Consistent marginals for a spin-½ chain with XYY, YYX, XZ and ZX terms

Each site n ∈ ℤ has a spin ½, with Pauli matrices Xₙ, Yₙ, Zₙ, and

H = Σₙ [−XₙYₙ₊₁Yₙ₊₂ − YₙYₙ₊₁Xₙ₊₂ + 0.75 (XₙZₙ₊₁ + ZₙXₙ₊₁)].

Bound the ground-state energy per site, e, by requiring a cluster's density matrix to look translation invariant.

Gaps and percentages come from the printed, rounded numbers, unless stated otherwise.

On sites 1, 2, 3, sharing each term equally among its copies gives

K = −X₁Y₂Y₃ − Y₁Y₂X₃ + (3/8) (X₁Z₂ + X₂Z₃ + Z₁X₂ + Z₂X₃),

whose translates add up to H. The lowest of the 8 levels of K is −√130/4 ≈ −2.8504. So e ≥ −2.851 (bounds are verified and rounded outwards). Averaged over translations, the true state has the same reduced density matrix (marginal) on sites 1, 2 and on 2, 3, and minimizing ⟨K⟩ under that condition raises the bound to −2.434. To see what matters, each row below requires one more operator to have the same mean on all its copies in the cluster. Each was picked for its gain and simplicity, from up to 13 tried at that step.

operator | copies' means in the previous optimal density matrix | e ≥ | part of the full gain so far | lost if only this row is dropped (from unrounded values)
XₙZₙ₊₁ | −0.26, −0.96 | −2.663 | 45% | 4%
Xₙ | 0.26, 0.00, 0.71 | −2.454 | 95% | 15%
ZₙXₙ₊₁ | −0.49, −0.36 | −2.439 | 99% | 4%

The multipliers of these conditions add terms that cancel between translates. Rounded, they give the certificate

K′ = −X₁Y₂Y₃ − Y₁Y₂X₃ + 0.7 X₁Z₂ + 0.05 X₂Z₃ + 0.1 Z₁X₂ + 0.65 Z₂X₃ + 0.1 X₁ − 0.2 X₂ + 0.1 X₃.

The lowest of the 8 levels of K′ is −2.4477. So e ≥ −2.448. The last row's −2.439 uses the multipliers before rounding, and the full −2.434 uses all the conditions, in separate certificates.

On sites 1…4, equal shares give −2.181, and equal marginals on 1, 2, 3 and on 2, 3, 4 give −1.848.

operator | copies' means in the previous optimal density matrix | e ≥ | part of the full gain so far | lost if only this row is dropped (from unrounded values)
XₙZₙ₊₁ | −0.24, −0.67, −0.73 | −2.058 | 37% | 25%
ZₙXₙ₊₁ | −0.77, −0.61, −0.28 | −1.968 | 64% | 19%
ZₙXₙ₊₂ | 0.03, −0.42 | −1.920 | 78% | 1%
Xₙ | 0.66, 0.27, 0.35, 0.43 | −1.895 | 86% | 5%
XₙZₙ₊₂ | −0.28, −0.03 | −1.882 | 90% | 2%
ZₙZₙ₊₁Xₙ₊₂ | 0.15, −0.001 | −1.880 | 90% | 2%
XₙXₙ₊₁ | 0.11, 0.01, 0.07 | −1.875 | 92% | 2%

Rounded, the multipliers of these conditions give

K″ = −0.5 X₁Y₂Y₃ − 0.5 X₂Y₃Y₄ − 0.5 Y₁Y₂X₃ − 0.5 Y₂Y₃X₄ + 0.6 X₁Z₂ + 0.25 X₂Z₃ − 0.1 X₃Z₄ − 0.06 Z₁X₂ + 0.25 Z₂X₃ + 0.56 Z₃X₄ + 0.06 Z₁X₃ − 0.06 Z₂X₄ + 0.1 X₁ − 0.08 X₂ − 0.04 X₃ + 0.02 X₄ − 0.08 X₁Z₃ + 0.08 X₂Z₄ + 0.08 Z₁Z₂X₃ − 0.08 Z₂Z₃X₄ + 0.08 X₁X₂ − 0.1 X₂X₃ + 0.02 X₃X₄.

The lowest of the 16 levels of K″ is −1.8843. So e ≥ −1.885. The last row's −1.875 uses the multipliers before rounding, and the full −1.848 uses all the conditions, in separate certificates.

Matrix-product states of bond dimension χ give e ≤ −1.721 (χ = 2), −1.7487 (χ = 4), −1.7504 (χ = 8) and −1.7505 (χ = 16 to 32). The best product state found has −0.9378, so the correlation energy is about 0.8127. The table's three lower bounds impose no condition, equal means for the terms of H, and equal marginals. The gap from the third to −1.7505 is given relative to the correlation energy.

cluster | states | no condition | terms of H | marginals | gap | time
1, 2, 3 | 8 | −2.851 | −2.5 | −2.434 | 84% | 0.02 s
1…4 | 16 | −2.181 | −1.964 | −1.848 | 12% | 0.02 s
1…5 | 32 | −1.998 | −1.882 | −1.782 | 3.9% | 0.04 s
1…6 | 64 | −1.980 | −1.817 | −1.781 | 3.8% | 0.1 s
1…7 | 128 | −1.920 | −1.791 | −1.7539 | 0.42% | 3 s

Hence −1.7539 ≤ e ≤ −1.7505. The lower bound comes from the marginals on sites 1…7, by a separate certificate that is not printed. On sites 1…7, operators outside H close 92% of the gap left at −1.791.

uncertified mean | optimum on 3 spins | on 7 | trial state
XₙYₙ₊₁Yₙ₊₂ | 0.860 | 0.464 | 0.460
YₙYₙ₊₁Xₙ₊₂ | 0.860 | 0.464 | 0.460
XₙZₙ₊₁ | −0.475 | −0.551 | −0.553
ZₙXₙ₊₁ | −0.475 | −0.551 | −0.553
Xₙ | 0.138 | 0.455 | 0.467

The optimum has entropy under 0.01 bits on sites 1, 2, 3 but 0.98 on 1, 2, a drop that no translation-invariant state can have. On 1…7 the drop is 0.071 bits.

With coefficient g on O = ZₙXₙ₊₁, equal marginals within sites 1…6 and freshly optimized trial states with χ ≤ 16 give:

g | e ≥ | e ≤ | product state | gap | ⟨O⟩ at the optimum | in the trial state
0.375 | −1.587 | −1.546 | −0.863 | 6.0% | −0.501 | −0.533
0.75 | −1.781 | −1.7505 | −0.9378 | 3.8% | −0.530 | −0.553
1.125 | −1.983 | −1.960 | −1.037 | 2.5% | −0.548 | −0.567
1.5 | −2.191 | −2.174 | −1.163 | 1.7% | −0.561 | −0.576
2.25 | −2.6197 | −2.6128 | −1.5000 | 0.62% | −0.581 | −0.590